A local energy with a node for a well between two plateaus

(a) A particle on the line has H = −d²/dx² + V with V = 4 tanh⁴x − tanh³x (ħ²/2m = 1). E₀ < E₁ < … are its levels. Bound the excited level E₁.
(b) As in (a), with V = 20 tanh⁴x − tanh³x.
(c) As in (a), with V = 60 tanh⁴x − tanh³x.

Bounds are rounded outwards (lower ones down, upper ones up). Gaps and percentages come from the rounded numbers as printed.

(a) Put t = tanh x ∈ (−1, 1), so that t′ = 1 − t² and V = 4t⁴ − t³, which tends to 5 on the left and 3 on the right.

Let ξ = P exp(−∫W dx) have one node. States that vanish at ξ's node form a subspace of codimension one, on which Barta's argument works on each side, so E₁ ≥ inf U with U = Hξ/ξ = V + W′ − W² + (2WP′ − P″)/P. W is chosen to cancel the pole, and primes mean d/dx.

Take P = t and W = 0. Then
  2WP′ − P″ = 2t − 2t³ = (2 − 2t²)t
  V + W′ − W² = 4t⁴ − t³
  U = 4t⁴ − t³ − 2t² + 2
  U − 3/2 = 4t⁴ − t³ − 2t² + 1/2 = 4(t² − t/8 − 1/3)² + (1/2)(t − 1/3)² + 5t²/48 ≥ 0
so E₁ ≥ 3/2 = 1.5.

Take P = t − 1/5 and W = 4t/5 − 9/25. Then
  2WP′ − P″ = −18t³/5 + 18t²/25 + 18t/5 − 18/25 = (18/5 − 18t²/5)(t − 1/5)
  V + W′ − W² = 4t⁴ − t³ − 36t²/25 + 72t/125 + 419/625
  U = 4t⁴ − t³ − 126t²/25 + 72t/125 + 2669/625
  U − 64/25 = 4t⁴ − t³ − 126t²/25 + 72t/125 + 1069/625 = 4(t² − t/8 − 13/20)² + (39/400)(t − 74/195)² + 31/4875 ≥ 0
so E₁ ≥ 64/25 = 2.56.

Upper bound. The eigenvalues of H on any two-dimensional subspace, its Ritz values, lie above E₀ and E₁ in turn. Take φ = e^(x/2) (sech x)^(3/4) and the orthogonal χ = (t − 2/3)φ. Matrix elements are taken as (g, Hh) = ∫(g′h′ + Vgh). Averaging over the normalized φ², (n + 3/2)⟨tⁿ⁺¹⟩ = n⟨tⁿ⁻¹⟩ + ⟨tⁿ⟩, so ⟨t⟩ = 2/3, ⟨t²⟩ = 2/3, ⟨t³⟩ = 4/7, ⟨t⁴⟩ = 4/7, ⟨t⁵⟩ = 40/77 and ⟨t⁶⟩ = 40/77. Then
  (φ, Hφ) = ⟨4t⁴ − t³ + 9t²/16 − 3t/4 + 1/4⟩ = 16/7 − 4/7 + 3/8 − 1/2 + 1/4 = 103/56
  (φ, Hχ) = ⟨4t⁵ − 11t⁴/3 + 95t³/48 − 13t²/8 + 1/3⟩ = 160/77 − 44/21 + 95/84 − 13/12 + 1/3 = 4/11
  (χ, Hχ) = ⟨4t⁶ − 19t⁵/3 + 889t⁴/144 − 71t³/18 − 4t²/3 + 4t/3 + 4/9⟩ = 160/77 − 760/231 + 127/36 − 142/63 − 8/9 + 8/9 + 4/9 = 1403/2772
  ‖χ‖² = ⟨t² − 4t/3 + 4/9⟩ = 2/3 − 8/9 + 4/9 = 2/9
The Ritz values solve (E − 103/56)(E − 1403/616) = 72/121, so E₀ ≤ 317/154 − √((135/616)² + 72/121) < 1.257 and E₁ ≤ 317/154 + √((135/616)² + 72/121) < 2.861.

So 2.560 ≤ E₁ ≤ 2.861, a gap of 16% of the spacing E₁ − E₀ (1.83). Numerically (uncertified) E₁ ≈ 2.8444. On the same scale the lower bounds 1.500 and 2.560 miss it by 73% and 16%, and the upper by 0.91%.

(b) Put t = tanh x ∈ (−1, 1), so that t′ = 1 − t² and V = 20t⁴ − t³, which tends to 21 on the left and 19 on the right.

Take P = t − 1/60 and W = 7t/3 − 1/18. Then
  2WP′ − P″ = −20t³/3 + t²/9 + 20t/3 − 1/9 = (20/3 − 20t²/3)(t − 1/60)
  V + W′ − W² = 20t⁴ − t³ − 70t²/9 + 7t/27 + 755/324
  U = 20t⁴ − t³ − 130t²/9 + 7t/27 + 2915/324
  U − 37/6 = 20t⁴ − t³ − 130t²/9 + 7t/27 + 917/324 = 20(t² − t/40 − 3/8)² + (625/3312)(t − 23/75)² + 163t²/460 ≥ 0
so E₁ ≥ 37/6 > 6.16.

Upper bound. Take φ = sech³x and the orthogonal χ = tφ. Averaging over the normalized φ², (n + 6)⟨tⁿ⁺¹⟩ = n⟨tⁿ⁻¹⟩, so ⟨t⟩ = 0, ⟨t²⟩ = 1/7, ⟨t³⟩ = 0, ⟨t⁴⟩ = 1/21, ⟨t⁵⟩ = 0 and ⟨t⁶⟩ = 5/231. Then
  (φ, Hφ) = ⟨20t⁴ − t³ + 9t²⟩ = 20/21 + 9/7 = 47/21
  (φ, Hχ) = ⟨20t⁵ − t⁴ + 12t³ − 3t⟩ = −1/21
  (χ, Hχ) = ⟨20t⁶ − t⁵ + 16t⁴ − 8t² + 1⟩ = 100/231 + 16/21 − 8/7 + 1 = 81/77
  ‖χ‖² = ⟨t²⟩ = 1/7
The Ritz values solve (E − 47/21)(E − 81/11) = 1/63, so E₀ ≤ 1109/231 − √((592/231)² + 1/63) < 2.24 and E₁ ≤ 1109/231 + √((592/231)² + 1/63) < 7.37.

So 6.16 ≤ E₁ ≤ 7.37, a gap of 24% of the spacing E₁ − E₀ (5.06). Numerically (uncertified) E₁ ≈ 7.265. On the same scale the lower bound misses it by 22%, and the upper by 2.1%.

(c) Put t = tanh x ∈ (−1, 1), so that t′ = 1 − t² and V = 60t⁴ − t³, which tends to 61 on the left and 59 on the right.

Take P = t and W = 4t. Then
  2WP′ − P″ = 10t − 10t³ = (10 − 10t²)t
  V + W′ − W² = 60t⁴ − t³ − 20t² + 4
  U = 60t⁴ − t³ − 30t² + 14
  U − 10 = 60t⁴ − t³ − 30t² + 4 = (t + 1/2)²[60(t − 61/120)² + 29/240] + (3/8)(t − 1/2)² ≥ 0
so E₁ ≥ 10.

Upper bound. Take φ = sech⁵x and the orthogonal χ = tφ. Averaging over the normalized φ², (n + 10)⟨tⁿ⁺¹⟩ = n⟨tⁿ⁻¹⟩, so ⟨t⟩ = 0, ⟨t²⟩ = 1/11, ⟨t³⟩ = 0, ⟨t⁴⟩ = 3/143, ⟨t⁵⟩ = 0 and ⟨t⁶⟩ = 1/143. Then
  (φ, Hφ) = ⟨60t⁴ − t³ + 25t²⟩ = 180/143 + 25/11 = 505/143
  (φ, Hχ) = ⟨60t⁵ − t⁴ + 30t³ − 5t⟩ = −3/143
  (χ, Hχ) = ⟨60t⁶ − t⁵ + 36t⁴ − 12t² + 1⟩ = 60/143 + 108/143 − 12/11 + 1 = 155/143
  ‖χ‖² = ⟨t²⟩ = 1/11
The Ritz values solve (E − 505/143)(E − 155/13) = 9/1859, so E₀ ≤ 85/11 − √((600/143)² + 9/1859) < 3.54 and E₁ ≤ 85/11 + √((600/143)² + 9/1859) < 11.93.

So 10.00 ≤ E₁ ≤ 11.93, a gap of 23% of the spacing E₁ − E₀ (8.33). Numerically (uncertified) E₁ ≈ 11.802. On the same scale the lower bound misses it by 22%, and the upper by 1.5%.